A moment bootstrap for the Hubbard model on the three-leg ladder at n = 5/9

Spin-½ electrons move on an infinite one-dimensional lattice with sites A, B and C in each cell. Each cell's bonds, with the far end's cell offset in brackets, are of three types:
  α (legs): A–A(1), C–C(1), with t = 1
  β (legs): B–B(1), with t = 1
  γ (rungs): A–B, B–C, with t = 1.5
Coordination numbers are 3 for A and C, and 4 for B.

  H = −Σ_bonds t T_ij + Σ_sites U d_i,

with T_ij = Σ_σ (c†_iσ c_jσ + h.c.), n_i = n_i↑ + n_i↓ and d_i = n_i↑ n_i↓. Here U = 2. There are n = 5/9 electrons per site, or 5/3 per cell, and e is the ground-state energy per site. Which families of operators raise the lower bound on e most?

Bounds on e are rounded outwards (lower ones down, upper ones up). Gaps and percentages come from the rounded bounds.

For any operators O_a, the matrix ⟨O_a† O_b⟩ is positive semidefinite. The expectation values (moments) of a ground state averaged over the symmetries of H obey this. So the least energy of all symmetric moments that do, and that have the given density, is a lower bound, which a sum of squares certifies. Sites are named by position, so B1 is site B of cell 1. The equations of motion
  [c↑(A1), H] = −[c↑(A0) + c↑(A2)] + 2 n↓(A1) c↑(A1) − 1.5 c↑(B1),
  [c↑(B1), H] = −[c↑(B0) + c↑(B2)] − 1.5 [c↑(A1) + c↑(C1)] + 2 n↓(B1) c↑(B1)
suggest which O to try.

Positive density matrices on single bonds, kept throughout, give e ≥ −2.1874. At that optimum the amplitudes g = ⟨c†_i↑ c_j↑⟩ around site B have Σg² = 2 × 0.326² + 2 × 0.286² ≈ 0.376, above Pauli's limit ⟨n↑⟩(1 − ⟨n↑⟩) = 0.330 × 0.670 ≈ 0.221. Operators are taken from windows: those of radius 0 to 2, counted in bonds, around the sites A0 A1 hold 2, 6 and 12 sites. Taking as O every c_i and c†_i in the largest window gives −1.6036. That optimum has Σg² = 2 × 0.1710² + 2 × 0.2003² ≈ 0.139. The site is empty, spin up, spin down or doubly occupied with probabilities 0.417, 0.2915, 0.2915 and 0, for which Cauchy–Schwarz allows 0.2915(√0.417 + √0)² ≈ 0.122, so no state has these moments. Adding b_iσ = (2n_i,−σ − 1)c_iσ gives −1.4957. With windows of radius 0, 1 and 2 this bound is −2.1874, −1.7536 and −1.4957.

Upper bounds come from trial states. Uncorrelated sites, filled at random so as to minimize just the on-site terms, have energy 0. A Hartree–Fock state with no appreciable local spins and about equal densities on equivalent sites gives e ≤ −1.3814. Matrix-product states of bond dimension 16, 40 and 100 give e ≤ −1.3343, −1.3703 and −1.3781. A gap is the distance from a lower bound to −1.3814, relative to the energy 1.3814 gained over the uncorrelated sites.

Each round now tries every remaining family and keeps the best. One-site operators fill the window of radius 2, and the others that of radius 1, which has 6 bonds. Here a pair i, j is a bond; l is two bonds from i; ñ_i = n_i − 1; S is the spin. Adjoints and all spin components are included. The 3-site ρ is the density matrix of the sites A0 B0 C0, A0 B0 A1, A0 B0 B1, B0 B1 B2 and A0 A1 A2. A ground state also has ⟨[H, O]⟩ = 0, which is tried for number-conserving O of low degree whose equation needs no new moments. Each entry is the rise of the rounded lower bound, in percent of the distance 0.1143 from −1.4957 to the upper bound, and 0 stands for anything under 0.05.
family | new moments at first | round 1 | round 2 | round 3 | round 4 | round 5 | round 6
{n_i, n_i², S_i, c†_i c_j} | 144 | 0 | 0 | 0.1 | 0.1 | 0 | 0
{c_i c_i, c_i c_j} | 49 | 0 | 0 | 0 | 0 | 0 | 0.1
ñ_i c_j | 102 | 2.8 | 1.0 | 0.9 | 0.6 | 0.5 | 1.0
S_i c_j | 117 | 6.3 | kept | kept | kept | kept | kept
c†_i c_j c_j | 101 | 1.0 | 0.4 | 0.5 | 0.5 | 0.7 | kept
S_i S_j | 17 | 0 | 0 | 0 | 0 | 0 | 0
S_i b_j | 117 | 2.0 | 1.0 | 1.0 | 0.8 | 0.7 | 0.5
ñ_i c_l | 105 | 0 | 0.1 | 0.1 | 0.2 | 0.3 | 0.6
S_i c_l | 127 | 0.3 | 1.4 | 1.5 | kept | kept | kept
3-site ρ | 283 | 1.1 | 0.8 | 1.0 | 0.9 | kept | kept
⟨[H, O]⟩ = 0 | 0 | 1.6 | 1.4 | kept | kept | kept | kept
Once S_i c_j is in, the gain from S_i c_l grows from 0.3% to 1.4%.

In the ladder each row adds to those above it. The last columns are some uncertified means at one optimum. Sums and limits use their unrounded values.
added | moments | largest matrix | seconds for this solve alone | lower bound | gap | d_i on A and C | T_ij on α | T_ij on β | T_ij on γ | S_i·S_j on β | Σg² | its Cauchy–Schwarz limit
bonds only | 30 | 4 | <0.1 | −2.1874 | 58% | 0.016 | 1.006 | 1.303 | 1.144 | −0.148 | 0.376 | 0.209
c_i | 44 | 12 | <0.1 | −1.6036 | 16% | 0.000 | 0.861 | 0.684 | 0.801 | −0.043 | 0.139 | 0.122
b_i | 76 | 24 | <0.1 | −1.4957 | 8.3% | 0.030 | 0.808 | 0.642 | 0.815 | −0.145 | 0.135 | 0.198
S_i c_j | 193 | 36 | 0.1 | −1.4885 | 7.8% | 0.038 | 0.822 | 0.648 | 0.810 | −0.045 | 0.134 | 0.199
⟨[H, O]⟩ = 0 | 193 | 36 | 0.1 | −1.4869 | 7.6% | 0.038 | 0.820 | 0.657 | 0.805 | −0.044 | 0.135 | 0.198
S_i c_l | 339 | 48 | 0.2 | −1.4852 | 7.5% | 0.039 | 0.823 | 0.663 | 0.802 | −0.045 | 0.135 | 0.198
3-site ρ | 570 | 48 | 0.5 | −1.4842 | 7.4% | 0.040 | 0.826 | 0.665 | 0.800 | −0.050 | 0.135 | 0.198
c†_i c_j c_j | 679 | 60 | 0.9 | −1.4834 | 7.4% | 0.042 | 0.830 | 0.666 | 0.799 | −0.051 | 0.135 | 0.198
ñ_i c_j | 818 | 72 | 1 | −1.4822 | 7.3% | 0.043 | 0.832 | 0.666 | 0.799 | −0.053 | 0.135 | 0.198
all the others at once | 1358 | 96 | 3 | −1.4808 | 7.2% | 0.044 | 0.833 | 0.668 | 0.796 | −0.055 | 0.135 | 0.198

From the bound −1.4822 after round 6, leaving out c_i costs 0.2395; b_i costs 0.0178; S_i c_j costs 0.0047; ⟨[H, O]⟩ = 0 costs 0.0027; S_i c_l costs 0.0015; c†_i c_j c_j costs 0.0014; ñ_i c_j costs 0.0012; 3-site ρ costs 0.0009.

The gap 0.0994 of the best bound splits among the terms of H by the difference of their uncertified means:
term | coefficient per site | mean in the bound | in the best trial state | part of the gap
d_i on A and C | 4/3 | 0.0441 | 0.0723 | 0.038
d_i on B | 2/3 | 0.0529 | 0.0874 | 0.023
T_ij on α bonds | −2/3 | 0.8334 | 0.7343 | 0.066
T_ij on β bonds | −1/3 | 0.6683 | 0.5984 | 0.023
T_ij on γ bonds | −1 | 0.7963 | 0.8471 | −0.051

Result: −1.4808 ≤ e ≤ −1.3814, a gap of 7.2%.